Ternary alloy on the kagome lattice: how to share the energy among clusters

The infinite kagome lattice consists of the integer points (x, y) with x and y not both even, with metric R² = x² + xy + y². Each site holds an atom X, Y or Z. An X or Y has the energy −μ, and a pair of them has V, labelled by its symmetry class and species. Z has no energy.

class | R² | example | pairs per site
1 | 1 | (1,0) to (0,1) | 2
2 | 3 | (−1,0) to (0,1) | 2

Bound the ground-state energy per site, E₀, for (V₁_XX, V₁_YY, V₁_XY, V₂_XX, V₂_YY, V₂_XY, μ_X, μ_Y) = (3, 3, 1, 1, 1, 1, 5, 6), (5, 2, 1, 2, 2, 2, 9, 3) and (5, 1, 1, 1, 2, 1, 3, 4).

With θ and P the fractions of sites and of ordered pairs that hold those species, the energy per site is E = 2V₁_XX P₁_XX + 2V₁_YY P₁_YY + 4V₁_XY P₁_XY + 2V₂_XX P₂_XX + 2V₂_YY P₂_YY + 4V₂_XY P₂_XY − μ_X θ_X − μ_Y θ_Y. If a cluster's energy ε averages to E over its symmetry images, then E₀ ≥ min ε. Equal shares divide each coefficient by the number of such terms in the cluster. Optimized shares, from a linear program, move weight between terms that are congruent under the lattice's symmetries. Consistent marginals also allow differences of congruent products that are not in H, which average to zero too. Every bound is checked exactly on all states. The clusters need not be nested, and a site's letter also stands for its value.

sites | cluster | terms in θ_X, θ_Y, P₁_XX, P₁_YY, P₁_XY, P₂_XX, P₂_YY, P₂_XY | states up to symmetry
4 | a (0,−1), b (−1,0), c (1,0), d (0,1) | 4, 4, 2, 2, 4, 2, 2, 4 | 27
6 | a (0,−1), b (1,−1), c (−1,0), d (1,0), e (−1,1), f (0,1) | 6, 6, 6, 6, 12, 6, 6, 12 | 92
7 | a (0,−1), b (1,−1), c (−1,0), d (1,0), e (−1,1), f (0,1), g (1,1) | 7, 7, 8, 8, 16, 6, 6, 12 | 1134

The 4-site cluster can be checked by hand. The table below lists its states up to symmetry, with their sums of the terms in θ_X, θ_Y, P₁_XX, P₁_YY, P₁_XY, P₂_XX, P₂_YY, P₂_XY, and their energies.
For (3, 3, 1, 1, 1, 1, 5, 6), equal shares for (θ_X, θ_Y, P₁_XX, P₁_YY, P₁_XY, P₂_XX, P₂_YY, P₂_XY) are (−5/4, −3/2, 3, 3, 1, 1, 1, 1), which gives ε₁ ≥ −3.
For (5, 2, 1, 2, 2, 2, 9, 3), equal shares are (−9/4, −3/4, 5, 2, 1, 2, 2, 2), which gives ε₂ ≥ −9/2.
For (5, 1, 1, 1, 2, 1, 3, 4), equal shares are (−3/4, −1, 5, 1, 1, 1, 2, 1), which gives ε₃ ≥ −2.

abcd | sums of its terms | 4ε₁ | 4ε₂ | 4ε₃
ZZZZ | 0, 0, 0, 0, 0, 0, 0, 0 | 0 | 0 | 0
ZZZX | 1, 0, 0, 0, 0, 0, 0, 0 | −5 | −9 | −3
ZZZY | 0, 1, 0, 0, 0, 0, 0, 0 | −6 | −3 | −4
ZZXX | 2, 0, 1, 0, 0, 0, 0, 0 | 2 | 2 | 14
ZZXY | 1, 1, 0, 0, 1, 0, 0, 0 | −7 | −8 | −3
ZZYY | 0, 2, 0, 1, 0, 0, 0, 0 | 0 | 2 | −4
ZXZX | 2, 0, 0, 0, 0, 1, 0, 0 | −6 | −10 | −2
ZXZY | 1, 1, 0, 0, 0, 0, 0, 1 | −7 | −4 | −3
ZXXZ | 2, 0, 0, 0, 0, 0, 0, 0 | −10 | −18 | −6
ZXXX | 3, 0, 1, 0, 0, 1, 0, 0 | 1 | 1 | 15
ZXXY | 2, 1, 0, 0, 1, 0, 0, 1 | −8 | −9 | −2
ZXYZ | 1, 1, 0, 0, 0, 0, 0, 0 | −11 | −12 | −7
ZXYX | 2, 1, 0, 0, 1, 1, 0, 0 | −8 | −9 | −2
ZXYY | 1, 2, 0, 1, 0, 0, 0, 1 | −1 | 1 | −3
ZYZY | 0, 2, 0, 0, 0, 0, 1, 0 | −8 | 2 | 0
ZYXX | 2, 1, 1, 0, 0, 0, 0, 1 | 0 | 7 | 14
ZYXY | 1, 2, 0, 0, 1, 0, 1, 0 | −9 | −3 | 1
ZYYZ | 0, 2, 0, 0, 0, 0, 0, 0 | −12 | −6 | −8
ZYYX | 1, 2, 0, 0, 1, 0, 0, 1 | −9 | −3 | −3
ZYYY | 0, 3, 0, 1, 0, 0, 1, 0 | −2 | 7 | 0
XXXX | 4, 0, 2, 0, 0, 2, 0, 0 | 12 | 20 | 36
XXXY | 3, 1, 1, 0, 1, 1, 0, 1 | 3 | 10 | 19
XXYY | 2, 2, 1, 1, 0, 0, 0, 2 | 10 | 20 | 18
XYXY | 2, 2, 0, 0, 2, 1, 1, 0 | −6 | 0 | 6
XYYX | 2, 2, 0, 0, 2, 0, 0, 2 | −6 | 0 | 2
XYYY | 1, 3, 0, 1, 1, 0, 1, 1 | 1 | 10 | 5
YYYY | 0, 4, 0, 2, 0, 0, 2, 0 | 8 | 20 | 8

For (3, 3, 1, 1, 1, 1, 5, 6), take species Y at (1,0); species X at (0,1); otherwise species Z, with periods (2,0), (0,2) (3-site cell). Its moments (θ_X, θ_Y, P₁_XX, P₁_YY, P₁_XY, P₂_XX, P₂_YY, P₂_XY) are (1/3, 1/3, 0, 0, 1/6, 0, 0, 1/6), so E₀ ≤ −7/3. The table gives a lowest state of each cluster under equal shares, and its lower bounds. Gaps, in brackets, are relative to the ordering energy (a uniformly random configuration’s energy minus this one’s), −1 + 7/3 = 4/3. Consistent marginals gain nothing over optimized shares on these clusters. An entry “same” repeats the bound to its left.

sites | lowest state | equal | optimized
4 | ZYYZ | −3 (50%) | same
6 | ZXXYYZ | −7/3 | same
7 | ZYXZYZY | −227/84 (28%) | −7/3

So E₀ = −7/3. On 7 sites equal shares pick ZYXZYZY, which, averaged over the cluster's symmetries, gives ⟨dʸ⟩ = 0 but ⟨gʸ⟩ = 1 (aˣ is 1 if a holds X, and otherwise 0), although these are congruent.

For (5, 2, 1, 2, 2, 2, 9, 3), take species X where y ≡ 0 mod 2; otherwise species Z (3-site cell). Its moments are (1/3, 0, 0, 0, 0, 0, 0, 0), so E₀ ≤ −3. Gaps, in brackets, are relative to the ordering energy, −2/9 + 3 = 25/9. Consistent marginals gain nothing over optimized shares on these clusters.

sites | lowest state | equal | optimized
4 | ZXXZ | −9/2 (54%) | same
6 | ZZXXZZ | −3 | same
7 | ZXZZXZX | −27/7 (31%) | −3

So E₀ = −3. On 7 sites equal shares pick ZXZZXZX, which gives ⟨dˣ⟩ = 0 but ⟨gˣ⟩ = 1.

For (5, 1, 1, 1, 2, 1, 3, 4), take species Y where x + y ≡ 0 mod 2; otherwise species Z (3-site cell). Its moments are (0, 1/3, 0, 0, 0, 0, 0, 0), so E₀ ≤ −4/3. Gaps, in brackets, are relative to the ordering energy, 5/9 + 4/3 = 17/9. Consistent marginals gain nothing over optimized shares on these clusters.

sites | lowest state | equal | optimized
4 | ZYYZ | −2 (35%) | same
6 | ZZYYZZ | −4/3 | same
7 | ZYZZYZY | −12/7 (20%) | −4/3

So E₀ = −4/3.

The linear programs for the two largest clusters took 0.05 s on 6 sites and 0.6 s on 7 sites.